LiH₄⁶⁺ as a regular pentagon: a lower bound from the local energy, built term by term

An electron moves around these fixed nuclei, with positions (x, y, z) in bohr:
  1: charge 3 at (0.055, 0, 0)
  2: charge 1 at (−0.18, 0.324, 0)
  3: charge 1 at (−0.56, 0.2, 0)
  4: charge 1 at (−0.56, −0.2, 0)
  5: charge 1 at (−0.18, −0.324, 0)
E is the ground-state energy. In atomic units, without the constant repulsion between the nuclei, H = −∇²/2 + V, where V is the sum over the nuclei of −(charge)/(distance from the nucleus). Write Δ for ∇².
A variational calculation with many Gaussians gives E ≈ −12.330 (computed). The task is to prove a lower bound without a basis set.

Terms that are alike share a coefficient, and are written as sums:
  Σ is over all the nuclei
  Σ_A is over nucleus 1
  Σ_B is over nuclei 2 and 5
  Σ_C is over nuclei 3 and 4
  Σ_K is over the pairs (1, 2) and (1, 5), 0.40 apart
  Σ_L is over the pairs (2, 3) and (5, 4), 0.40 apart
  Σ_M is over the pair (3, 4), 0.40 apart
Inside a sum, a is the electron's distance from the first nucleus and b from the second. So |∇a| = 1 and Δa = 2/a, and c = ∇a·∇b is the cosine of the angle between the directions to the two nuclei. Also r² = x² + y² + z².

The local energy of φ = exp(−S) is
  W = Hφ/φ = V + ΔS/2 − |∇S|²/2.
For any state ψ, integration by parts gives ⟨ψ|H − W|ψ⟩ = ∫|∇ψ − ψ∇φ/φ|²/2 ≥ 0, so E ≥ inf W (Barta's inequality). Here S must be finite inside the region. It may have cusps, but no kink across a surface, which would add a delta function to W. W is concave in the coefficients of S, so optimizing them is a convex problem with one constraint for each configuration, and only a few constraints are active. Adding a multiple of f to S changes W at the rate Δf/2 − ∇S·∇f. It can raise the best bound by at most its coefficient times the sum of these rates, weighted by the active constraints' Lagrange multipliers. Limits are for ε → 0⁺. Where W diverges, the constraint is that its leading coefficient is not negative, and the rates are those of that coefficient. The rates use the printed coefficients. Multipliers and optimized values are only computed. The multipliers add up to 1, apart from those where W diverges, and negligible ones are left out. “Proved” means that W ≥ the bound was verified for all configurations by interval arithmetic on boxes, with 1/r as a coordinate far away, and with each pole bounded through its coefficient. Proved bounds are rounded down, and the gaps and their percentages come from the bounds and E as printed.

Start with S = α Σ_A(a) + β Σ_B(a) + γ Σ_C(a), a product of orbitals on all the nuclei. W's poles at the nuclei must not be negative, so α ≥ 3, β ≥ 1 and γ ≥ 1. But far away all the ∇a are parallel, so |∇S|² tends to at least 49, and the best bound is only −49/2. S needs each cusp only near its own nucleus.

Each new term comes from a scan of simple ones, with additive constants sized from the variational calculation. Every candidate in turn is added, with all the coefficients roughly optimized, and one is picked by how close its bound comes to the computed E, with a penalty for a long formula. The other candidates shown are sampled afterwards, favouring those that gain, but leaving out any that beat it or nearly tie. Pairs of the candidates shown are tried too, though some may be skipped. A pair is kept only if it looks clearly better than those tried that include the term picked and have no tiny coefficient. The search also tries dropping a term that it added earlier, or changing any additive constant in it. These tries are reported only when they are adopted.

Round 1. About 310 candidates are tried for a term δf, including these:
  f = ln(5 Σ_A(exp(−2.5a)) + Σ_B(exp(−2.5a)) + Σ_C(exp(−2.5a))).
  f = Σ_M((a − b)²/(a + b)²), Δf = Σ_M(4(a − b)/(a(a + b)²) − 4(a − b)/(b(a + b)²) + 4(1 − c)/(a + b)² − 4(a − b)²/(a(a + b)³) − 4(a − b)²/(b(a + b)³) + 12(1 + c)(a − b)²/(a + b)⁴).
  f = y²/(0.5 + r²), Δf = 2/(0.5 + r²) − 14y²/(0.5 + r²)² + 8r²y²/(0.5 + r²)³.
  f = y²/(0.1 + r²), Δf = 2/(0.1 + r²) − 14y²/(0.1 + r²)² + 8r²y²/(0.1 + r²)³.
With all the coefficients optimized again:
  f | best δ | bound
  ln(5 Σ_A(exp(−2.5a)) + Σ_B(exp(−2.5a)) + Σ_C(exp(−2.5a))) | −1.2 | −12.70
  Σ_M((a − b)²/(a + b)²) | −0.072 | −20.57
  y²/(0.5 + r²) | no gain (meaning under about 1% of what is left to gain)
  y²/(0.1 + r²) | no gain
Keep ln(5 Σ_A(exp(−2.5a)) + Σ_B(exp(−2.5a)) + Σ_C(exp(−2.5a))), so that S = α Σ_A(a) + β Σ_B(a) + γ Σ_C(a) + δ ln(5 Σ_A(exp(−2.5a)) + Σ_B(exp(−2.5a)) + Σ_C(exp(−2.5a))).
With δ = −1.2, γ = 0.14, β = 0.22 and α = 0.67, E ≥ −12.72 is proved, which leaves a gap of 0.39 to the computed E.
At the optimum, the active constraints are:
  (1) (−0.27, 0, 0.26), 0.42 from nucleus 1: multiplier 0.56
  (2) (0.22, 0, 0), 0.17 from nucleus 1: multiplier 0.27
  (3) (−0.13, 0.44, 0), 0.13 from nucleus 2: multiplier 0.17

Round 2. About 250 candidates are tried for a term ηf, including these:
  f = Σ_K(ln(a + b)), Δf = Σ_K(2/(a(a + b)) + 2/(b(a + b)) − 2(1 + c)/(a + b)²).
  f = Σ_C(√(0.1 + a²)), Δf = Σ_C(3/√(0.1 + a²) − a²/((0.1 + a²)√(0.1 + a²))).
  f = Σ_M((a − b)²/(a + b)²).
  f = ln(0.03 Σ_A(exp(−3a)) + Σ_B(exp(−3a)) + Σ_C(exp(−3a))).
  f = Σ_M((a − b)²), Δf = Σ_M(12 − 4a/b − 4b/a − 4c).
  f = Σ_K(ln(0.5 + ab)), Δf = Σ_K(2a/(b(0.5 + ab)) + 2b/(a(0.5 + ab)) + 2c/(0.5 + ab) − a²/(0.5 + ab)² − b²/(0.5 + ab)² − 2abc/(0.5 + ab)²).
  f = Σ_K(b/(1 + a)), Δf = Σ_K(2/(b(1 + a)) − 2b/(a(1 + a)²) − 2c/(1 + a)² + 2b/(1 + a)³).
With all the coefficients optimized again:
  f | rates at (1), (2), (3) | weighted sum | best η | bound
  Σ_K(ln(a + b)) | −4.5, −6.0, −4.2 | −4.9 | −0.038 | −12.54
  Σ_C(√(0.1 + a²)) | 3.3, −5.1, −1.4 | 0.23 | 0.21 | −12.66
  Σ_M((a − b)²/(a + b)²) | 1.1, 0.095, −0.081 | 0.63 | 0.016 | −12.70
  ln(0.03 Σ_A(exp(−3a)) + Σ_B(exp(−3a)) + Σ_C(exp(−3a))) | −0.33, 6.3, −6.4 | 0.43 | 0.041 | −12.69
  Σ_M((a − b)²) | 0.83, 0.25, −0.91 | 0.38 | 0.020 | −12.70
  Σ_K(ln(0.5 + ab)) | 0.36, 4.0, 1.5 | 1.5 | 0.17 | −12.52
  Σ_K(b/(1 + a)) | 0.49, −4.2, 1.3 | −0.64 | −0.38 | −12.49
Keep Σ_K(b/(1 + a)), so that S = α Σ_A(a) + β Σ_B(a) + γ Σ_C(a) + δ ln(5 Σ_A(exp(−2.5a)) + Σ_B(exp(−2.5a)) + Σ_C(exp(−2.5a))) + η Σ_K(b/(1 + a)).
With η = −0.4, δ = −1.12, γ = 0.137, β = 0.59 and α = 0.52, E ≥ −12.495 is proved, which leaves a gap of 0.17.
At the optimum, the active constraints are:
  (1) (0.098, 0.221, 0.002), 0.23 from nucleus 1: multiplier 0.49
  (2) (−0.17, 0, 0.21), 0.31 from nucleus 1: multiplier 0.25
  (3) (−0.78, 0, 0), 0.30 from nuclei 3 and 4: multiplier 0.25
  (4) (0.25, 0, 0), 0.20 from nucleus 1: multiplier 0.01

Round 3. About 250 candidates are tried for a term ζf, including these:
  f = Σ_K(a/(0.3 + b)), Δf = Σ_K(2/(a(0.3 + b)) − 2a/(b(0.3 + b)²) − 2c/(0.3 + b)² + 2a/(0.3 + b)³).
  f = ln(Σ(1/(0.2 + a))), for which, with m for the sum, ∇m = Σ((−1/(0.2 + a)²)∇a), Δm = Σ(2/(0.2 + a)³ − 2/(a(0.2 + a)²)) and Δf = Δm/m − |∇m|²/m².
  f = Σ_M(1/(0.1 + ab)), Δf = Σ_M(−2a/(b(0.1 + ab)²) − 2b/(a(0.1 + ab)²) − 2c/(0.1 + ab)² + 2a²/(0.1 + ab)³ + 2b²/(0.1 + ab)³ + 4abc/(0.1 + ab)³).
  f = Σ_M(ln(0.1 + ab)), Δf = Σ_M(2a/(b(0.1 + ab)) + 2b/(a(0.1 + ab)) + 2c/(0.1 + ab) − a²/(0.1 + ab)² − b²/(0.1 + ab)² − 2abc/(0.1 + ab)²).
  f = Σ_L(1/(a² + b²)), Δf = Σ_L(−12/(a² + b²)² + 8a²/(a² + b²)³ + 8b²/(a² + b²)³ + 16abc/(a² + b²)³).
With all the coefficients optimized again:
  f | rates at (1), (2), (3), (4) | weighted sum | best ζ | bound
  Σ_K(a/(0.3 + b)) | 2.4, 0.57, −2.2, 1.4 | 0.78 | 0.022 | −12.472
  ln(Σ(1/(0.2 + a))) | 0.97, 0.36, 2.5, 2.7 | 1.2 | 0.063 | −12.419
  Σ_M(1/(0.1 + ab)) | 10, −1.4, 18, 11 | 9.2 | 0.0027 | −12.465
  Σ_M(ln(0.1 + ab)) | −3.6, 3.9, −0.76, −7.0 | −1.0 | −0.030 | −12.461
  Σ_L(1/(a² + b²)) | 24, 21, 47, 24 | 29 | 0.00041 | −12.476
Keep ln(Σ(1/(0.2 + a))), so that S = α Σ_A(a) + β Σ_B(a) + γ Σ_C(a) + δ ln(5 Σ_A(exp(−2.5a)) + Σ_B(exp(−2.5a)) + Σ_C(exp(−2.5a))) + η Σ_K(b/(1 + a)) + ζ ln(Σ(1/(0.2 + a))).
With ζ = 0.06, η = −0.41, δ = −1.176, γ = 0.136, β = 0.623 and α = 0.434, E ≥ −12.422 is proved, which leaves a gap of 0.092.
At the optimum, the active constraints are:
  (1) (0.05, 0.21, 0), 0.21 from nucleus 1: multiplier 0.42
  (2) (−0.32, 0, 0.34), 0.46 from nuclei 3 and 4: multiplier 0.41
  (3) (−0.92, 0, 0), 0.41 from nuclei 3 and 4: multiplier 0.09
  (4) (0.27, 0, 0), 0.22 from nucleus 1: multiplier 0.08
  (5) (ε − 0.56, 0.2, 0), on nucleus 3: εW → γ − 0.854δ − 2.34ζ − 1 (to three digits), multiplier 0.49

Round 4. About 230 candidates are tried for a term κf, including these:
  f = y²/√(0.5 + r²), Δf = −7y²/((0.5 + r²)√(0.5 + r²)) + 3r²y²/((0.5 + r²)²√(0.5 + r²)) + 2/√(0.5 + r²).
  f = √(0.1 + r²), Δf = 3/√(0.1 + r²) − r²/((0.1 + r²)√(0.1 + r²)).
  f = Σ_L(ab/(0.1 + a + b)), Δf = Σ_L(2a/(b(0.1 + a + b)) + 2b/(a(0.1 + a + b)) + 2c/(0.1 + a + b) − 2a(2 + c)/(0.1 + a + b)² − 2b(2 + c)/(0.1 + a + b)² + 4ab(1 + c)/(0.1 + a + b)³).
  f = ln(Σ_A(exp(−6a)) + Σ_B(exp(−6a)) + 0.03 Σ_C(exp(−6a))).
  f = Σ_K(1/(a + b)), Δf = Σ_K(−2/(a(a + b)²) − 2/(b(a + b)²) + 4(1 + c)/(a + b)³).
  f = Σ_B(1/(0.1 + a²)), Δf = Σ_B(8a²/(0.1 + a²)³ − 6/(0.1 + a²)²).
With all the coefficients optimized again:
  f | rates at (1), (2), (3), (4), (5) | weighted sum | best κ | bound
  y²/√(0.5 + r²) | −0.65, 1.2, 0.86, 1.3, 0 | 0.40 | 0.0043 | −12.418
  √(0.1 + r²) | 1.7, −0.65, −2.9, 0.35, 0 | 0.21 | 0.025 | −12.415
  Σ_L(ab/(0.1 + a + b)) | 1.0, −0.21, −1.8, −2.2, 0.80 | 0.39 | 0.11 | −12.402
  ln(Σ_A(exp(−6a)) + Σ_B(exp(−6a)) + 0.03 Σ_C(exp(−6a))) | −2.9, 11, 17, 1.5, −1.1 | 4.4 | 0.0092 | −12.398
  Σ_K(1/(a + b)) | −9.7, 10, 5.0, 20, 0 | 2.1 | no gain
  Σ_B(1/(0.1 + a²)) | −37, 40, 24, 46, 0 | 6.7 | 0.00073 | −12.418
Keep ln(Σ_A(exp(−6a)) + Σ_B(exp(−6a)) + 0.03 Σ_C(exp(−6a))), so that S = α Σ_A(a) + β Σ_B(a) + γ Σ_C(a) + δ ln(5 Σ_A(exp(−2.5a)) + Σ_B(exp(−2.5a)) + Σ_C(exp(−2.5a))) + η Σ_K(b/(1 + a)) + ζ ln(Σ(1/(0.2 + a))) + κ ln(Σ_A(exp(−6a)) + Σ_B(exp(−6a)) + 0.03 Σ_C(exp(−6a))).
With κ = 0.009, ζ = 0.056, η = −0.43, δ = −1.2, γ = 0.122, β = 0.6538 and α = 0.397, E ≥ −12.401 is proved, which leaves a gap of 0.071.
At the optimum, the active constraints are:
  (1) (−0.13, 0, 0.14), 0.23 from nucleus 1: multiplier 0.36
  (2) (−0.29, 0.65, 0.01), 0.34 from nucleus 2: multiplier 0.29
  (3) (0.21, 0, 0), 0.16 from nucleus 1: multiplier 0.17
  (4) (−0.32, 0, 0.29), 0.43 from nuclei 3 and 4: multiplier 0.11
  (5) (−0.85, 0, 0), 0.35 from nuclei 3 and 4: multiplier 0.07
  (6) (ε − 0.18, 0.324, 0), on nucleus 2: εW → β − 0.694δ + 0.714η − 2.34ζ − 5.38κ − 1 (to three digits), multiplier 0.56

Round 5. About 220 candidates are tried for a term νf, including these:
  f = ln(Σ_A(exp(−6a)) + 30 Σ_B(exp(−6a)) + Σ_C(exp(−6a))).
  f = Σ_K(ln(0.1 + (a − b)²)), Δf = Σ_K(4(a − b)/(a(0.1 + (a − b)²)) − 4(a − b)/(b(0.1 + (a − b)²)) + 4(1 − c)/(0.1 + (a − b)²) + 8(a − b)²(c − 1)/(0.1 + (a − b)²)²).
  f = Σ_C(1/(0.05 + a²)), Δf = Σ_C(8a²/(0.05 + a²)³ − 6/(0.05 + a²)²).
  f = Σ_L(ab/(a + b)), Δf = Σ_L(2a/(b(a + b)) + 2b/(a(a + b)) + 2c/(a + b) − 2a(2 + c)/(a + b)² − 2b(2 + c)/(a + b)² + 4ab(1 + c)/(a + b)³).
  f = Σ_L(1/(a² + b²)).
  f = ln(Σ(1/(0.2 + a)²)), for which, with m for the sum, ∇m = Σ((−2/(0.2 + a)³)∇a), Δm = Σ(6/(0.2 + a)⁴ − 4/(a(0.2 + a)³)) and Δf = Δm/m − |∇m|²/m².
  f = Σ_K(ab/(0.1 + a + b)), Δf = Σ_K(2a/(b(0.1 + a + b)) + 2b/(a(0.1 + a + b)) + 2c/(0.1 + a + b) − 2a(2 + c)/(0.1 + a + b)² − 2b(2 + c)/(0.1 + a + b)² + 4ab(1 + c)/(0.1 + a + b)³).
With all the coefficients optimized again:
  f | rates at (1), (2), (3), (4), (5), (6) | weighted sum | best ν | bound
  ln(Σ_A(exp(−6a)) + 30 Σ_B(exp(−6a)) + Σ_C(exp(−6a))) | 2.0, 8.3, 11, 9.4, 15, −5.8 | 3.8 | 0.0021 | −12.394
  Σ_K(ln(0.1 + (a − b)²)) | 23, −5.6, −23, 14, −1.4, −3.1 | 2.5 | 0.0013 | −12.397
  Σ_C(1/(0.05 + a²)) | −4.8, 44, 30, 37, 150, 0 | 31 | 0.00051 | −12.389
  Σ_L(ab/(a + b)) | 1.8, −2.3, −1.9, 0.22, −1.2, 1.0 | 0.16 | 0.051 | −12.394
  Σ_L(1/(a² + b²)) | 3.2, 47, 28, 43, 39, 0 | 27 | 0.00029 | −12.391
  ln(Σ(1/(0.2 + a)²)) | 1.3, 7.7, 1.7, 3.9, 7.2, −7.5 | −0.28 | −0.023 | −12.393
  Σ_K(ab/(0.1 + a + b)) | 0.755, −2.47, 1.52, −0.785, −2.69, 0.800 | −0.013 | no gain
Keep Σ_C(1/(0.05 + a²)), so that S = α Σ_A(a) + β Σ_B(a) + γ Σ_C(a) + δ ln(5 Σ_A(exp(−2.5a)) + Σ_B(exp(−2.5a)) + Σ_C(exp(−2.5a))) + η Σ_K(b/(1 + a)) + ζ ln(Σ(1/(0.2 + a))) + κ ln(Σ_A(exp(−6a)) + Σ_B(exp(−6a)) + 0.03 Σ_C(exp(−6a))) + ν Σ_C(1/(0.05 + a²)).
With ν = 0.0005, κ = 0.009, ζ = 0.056, η = −0.42, δ = −1.2, γ = 0.122, β = 0.6467 and α = 0.406, E ≥ −12.392 is proved, which leaves a gap of 0.062.
At the optimum, the active constraints are:
  (1) (−0.17, 0, 0.13), 0.26 from nucleus 1: multiplier 0.42
  (2) (−0.23, 0.67, 0), 0.35 from nucleus 2: multiplier 0.35
  (3) (0.23, 0, 0), 0.18 from nucleus 1: multiplier 0.21
  (4) (−0.64, 0.18, 0), 0.082 from nucleus 3: multiplier 0.02
  (5) (ε − 0.18, 0.324, 0), on nucleus 2: εW → β − 0.694δ + 0.714η − 2.34ζ − 5.38κ − 1 (to three digits), multiplier 0.47

Round 6. About 200 candidates are tried for a term τf, including these:
  f = Σ_K(b/(0.3 + a)), Δf = Σ_K(2/(b(0.3 + a)) − 2b/(a(0.3 + a)²) − 2c/(0.3 + a)² + 2b/(0.3 + a)³).
  f = Σ_M((a − b)²/(a + b)²).
  f = Σ_M(ln(a² + b²)), Δf = Σ_M(12/(a² + b²) − 4a²/(a² + b²)² − 4b²/(a² + b²)² − 8abc/(a² + b²)²).
  f = ln(Σ(exp(−6a))), for which, with m for the sum, ∇m = Σ((−6 exp(−6a))∇a), Δm = Σ((36 − 12/a) exp(−6a)) and Δf = Δm/m − |∇m|²/m².
  f = 1/(0.05 + r²), Δf = 8r²/(0.05 + r²)³ − 6/(0.05 + r²)².
  f = 1/(0.5 + r²), Δf = 8r²/(0.5 + r²)³ − 6/(0.5 + r²)².
One more from the sample is left out, because its weighted sum of rates is unreliable.
With all the coefficients optimized again:
  f | rates at (1), (2), (3), (4), (5) | weighted sum | best τ | bound
  Σ_K(b/(0.3 + a)) | 7.3, −1.6, −10, −0.62, 1.4 | 1.1 | 0.0044 | −12.386
  Σ_M((a − b)²/(a + b)²) | 0.92, 0.22, 0.091, −19, 0 | 0.10 | no gain
  Σ_M(ln(a² + b²)) | 10, −6.9, −8.2, 14, 0 | 0.34 | no gain
  ln(Σ(exp(−6a))) | 2.0, 11, −3.5, −36, −4.9 | 0.93 | 0.0038 | −12.388
  1/(0.05 + r²) | −9.7, 22, 92, 23, 0 | 23 | 0.00011 | −12.387
  1/(0.5 + r²) | −5.6, 4.9, −2.3, 4.4, 0 | −1.0 | −0.014 | −12.379
Keep 1/(0.5 + r²), so that S = α Σ_A(a) + β Σ_B(a) + γ Σ_C(a) + δ ln(5 Σ_A(exp(−2.5a)) + Σ_B(exp(−2.5a)) + Σ_C(exp(−2.5a))) + η Σ_K(b/(1 + a)) + ζ ln(Σ(1/(0.2 + a))) + κ ln(Σ_A(exp(−6a)) + Σ_B(exp(−6a)) + 0.03 Σ_C(exp(−6a))) + ν Σ_C(1/(0.05 + a²)) + τ/(0.5 + r²).
With τ = −0.015, ν = 0.0006, κ = 0.006, ζ = 0.055, η = −0.434, δ = −1.193, γ = 0.128, β = 0.646 and α = 0.381, E ≥ −12.382 is proved, which leaves a gap of 0.052.

In all, S = 0.381 Σ_A(a) + 0.646 Σ_B(a) + 0.128 Σ_C(a) − 1.193 ln(5 Σ_A(exp(−2.5a)) + Σ_B(exp(−2.5a)) + Σ_C(exp(−2.5a))) − 0.434 Σ_K(b/(1 + a)) + 0.055 ln(Σ(1/(0.2 + a))) + 0.006 ln(Σ_A(exp(−6a)) + Σ_B(exp(−6a)) + 0.03 Σ_C(exp(−6a))) + 0.0006 Σ_C(1/(0.05 + a²)) − 0.015/(0.5 + r²)
gives E ≥ −12.382. The gap is 0.42% of the binding energy, −E.